Local energies for Rydberg atoms with blockade on an open chain of six sites

The bonds ⟨ij⟩ are 1–2, 2–3, 3–4, 4–5, 5–6. Each atom is 0 or 1 (excited, at energy δ), and bonded atoms are never both excited. Each allowed flip has amplitude −g. Enclose the lowest eigenvalue E₀ for
  (a) g = 1; δ = −3
  (b) g = 1 on sites 2, 5 and 2 elsewhere; δ = −2 on sites 1, 6 and 2 elsewhere

Bounds are rounded outwards (lower ones down, upper ones up). Percentages come from the rounded numbers as printed.

(a) No off-diagonal element is positive, so by Perron–Frobenius some ground state is nonnegative and has every symmetry. Up to the site permutation (1 6)(2 5)(3 4), the amplitudes (with their weights) are ψ₁ on 000000 (1), ψ₂ on 100000 (2), ψ₃ on 010000 (2), ψ₄ on 001000 (2), ψ₅ on 101000 (2), ψ₆ on 100100 (2), ψ₇ on 100010 (2), ψ₈ on 100001 (1), ψ₉ on 010100 (2), ψ₁₀ on 010010 (1), ψ₁₁ on 101010 (2), ψ₁₂ on 101001 (2). The weight w counts the configurations that share an amplitude. H is symmetric for the squared norm Σ wψ², and ⟨H⟩ = Σ wψ(Hψ)/Σ wψ². On the amplitudes, H acts as
  (Hψ)₁ = −2ψ₂ − 2ψ₃ − 2ψ₄
  (Hψ)₂ = −ψ₁ − 3ψ₂ − ψ₅ − ψ₆ − ψ₇ − ψ₈
  (Hψ)₃ = −ψ₁ − 3ψ₃ − ψ₇ − ψ₉ − ψ₁₀
  (Hψ)₄ = −ψ₁ − 3ψ₄ − ψ₅ − ψ₆ − ψ₉
  (Hψ)₅ = −ψ₂ − ψ₄ − 6ψ₅ − ψ₁₁ − ψ₁₂
  (Hψ)₆ = −ψ₂ − ψ₄ − 6ψ₆ − ψ₁₂
  (Hψ)₇ = −ψ₂ − ψ₃ − 6ψ₇ − ψ₁₁
  (Hψ)₈ = −2ψ₂ − 6ψ₈ − 2ψ₁₂
  (Hψ)₉ = −ψ₃ − ψ₄ − 6ψ₉ − ψ₁₁
  (Hψ)₁₀ = −2ψ₃ − 6ψ₁₀
  (Hψ)₁₁ = −ψ₅ − ψ₇ − ψ₉ − 9ψ₁₁
  (Hψ)₁₂ = −ψ₅ − ψ₆ − ψ₈ − 9ψ₁₂
The row sums are −6, −8, −7, −7, −10, −9, −9, −10, −9, −8, −12, −12, so E₀ ≥ −12 (Gershgorin).

For any positive ψ, the lowest level is a weighted average of the entry-by-entry ratios Hψ/ψ, as the overlap of ψ with that nonnegative ground state shows. So the least ratio is a lower bound (Barta), while ⟨H⟩ is an upper bound. ψ = (1, 2, 1, 2, 3, 2, 2, 3, 2, 1, 5, 5) gives Hψ = (−10, −17, −9, −14, −32, −21, −20, −32, −20, −8, −52, −53), with ratios of about −10, −8.5, −9, −7, −10.67, −10.5, −10, −10.67, −10, −8, −10.4, −10.6. The least gives E₀ ≥ −32/3 ≥ −10.6667, and ⟨H⟩ = (−10 − 68 − 18 − 56 − 192 − 84 − 80 − 96 − 80 − 8 − 520 − 530)/(1 + 8 + 2 + 8 + 18 + 8 + 8 + 9 + 8 + 1 + 50 + 50) = −1742/171 ≤ −10.1871.

ψ = (2, 5, 2, 3, 9, 6, 5, 11, 5, 1, 14, 18) gives Hψ = (−20, −48, −19, −31, −94, −62, −51, −112, −49, −10, −145, −188), with ratios of about −10, −9.6, −9.5, −10.33, −10.44, −10.33, −10.2, −10.18, −9.8, −10, −10.36, −10.44. The least gives E₀ ≥ −94/9 ≥ −10.4445, and ⟨H⟩ = (−40 − 480 − 76 − 186 − 1692 − 744 − 510 − 1232 − 490 − 10 − 4060 − 6768)/(4 + 50 + 8 + 18 + 162 + 72 + 50 + 121 + 50 + 1 + 392 + 648) = −2036/197 ≤ −10.3350.

Hence −10.4445 ≤ E₀ ≤ −10.3350, a gap of 8.2% of the trial energy's depth below the best unsymmetrized configuration (at −9). Numerically (uncertified) E₀ ≈ −10.3469, so the lower bound has 89% of the slack.

(b) Now
  (Hψ)₁ = −4ψ₂ − 2ψ₃ − 4ψ₄
  (Hψ)₂ = −2ψ₁ − 2ψ₂ − 2ψ₅ − 2ψ₆ − ψ₇ − 2ψ₈
  (Hψ)₃ = −ψ₁ + 2ψ₃ − 2ψ₇ − 2ψ₉ − ψ₁₀
  (Hψ)₄ = −2ψ₁ + 2ψ₄ − 2ψ₅ − 2ψ₆ − ψ₉
  (Hψ)₅ = −2ψ₂ − 2ψ₄ − ψ₁₁ − 2ψ₁₂
  (Hψ)₆ = −2ψ₂ − 2ψ₄ − 2ψ₁₂
  (Hψ)₇ = −ψ₂ − 2ψ₃ − 2ψ₁₁
  (Hψ)₈ = −4ψ₂ − 4ψ₈ − 4ψ₁₂
  (Hψ)₉ = −2ψ₃ − ψ₄ + 4ψ₉ − 2ψ₁₁
  (Hψ)₁₀ = −2ψ₃ + 4ψ₁₀
  (Hψ)₁₁ = −ψ₅ − 2ψ₇ − 2ψ₉ + 2ψ₁₁
  (Hψ)₁₂ = −2ψ₅ − 2ψ₆ − 2ψ₈ − 2ψ₁₂
The row sums are −10, −11, −4, −5, −7, −6, −5, −12, −1, 2, −3, −8, so E₀ ≥ −12.

ψ = (3, 4, 1, 2, 3, 2, 1, 6, 1, 1, 1, 3) gives Hψ = (−26, −37, −6, −13, −19, −18, −8, −52, −2, 2, −5, −28), with ratios of about −8.67, −9.25, −6, −6.5, −6.33, −9, −8, −8.67, −2, 2, −5, −9.33. The least gives E₀ ≥ −28/3 ≥ −9.3334, and ⟨H⟩ = (−78 − 296 − 12 − 52 − 114 − 72 − 16 − 312 − 4 + 2 − 10 − 168)/(9 + 32 + 2 + 8 + 18 + 8 + 2 + 36 + 2 + 1 + 2 + 18) = −566/69 ≤ −8.2028.

ψ = (8, 12, 2, 4, 6, 6, 3, 18, 1, 1, 2, 9) gives Hψ = (−68, −103, −13, −33, −52, −50, −20, −156, −8, 0, −10, −78), with ratios of about −8.5, −8.58, −6.5, −8.25, −8.67, −8.33, −6.67, −8.67, −8, 0, −5, −8.67. The least gives E₀ ≥ −26/3 ≥ −8.6667, and ⟨H⟩ = (−544 − 2472 − 52 − 264 − 624 − 600 − 120 − 2808 − 16 − 40 − 1404)/(64 + 288 + 8 + 32 + 72 + 72 + 18 + 324 + 2 + 1 + 8 + 162) = −8944/1051 ≤ −8.5099.

Hence −8.6667 ≤ E₀ ≤ −8.5099, a gap of 3.5% of the trial energy's depth below the best unsymmetrized configuration (at −4). Numerically E₀ ≈ −8.5501, so the lower bound has 74% of the slack.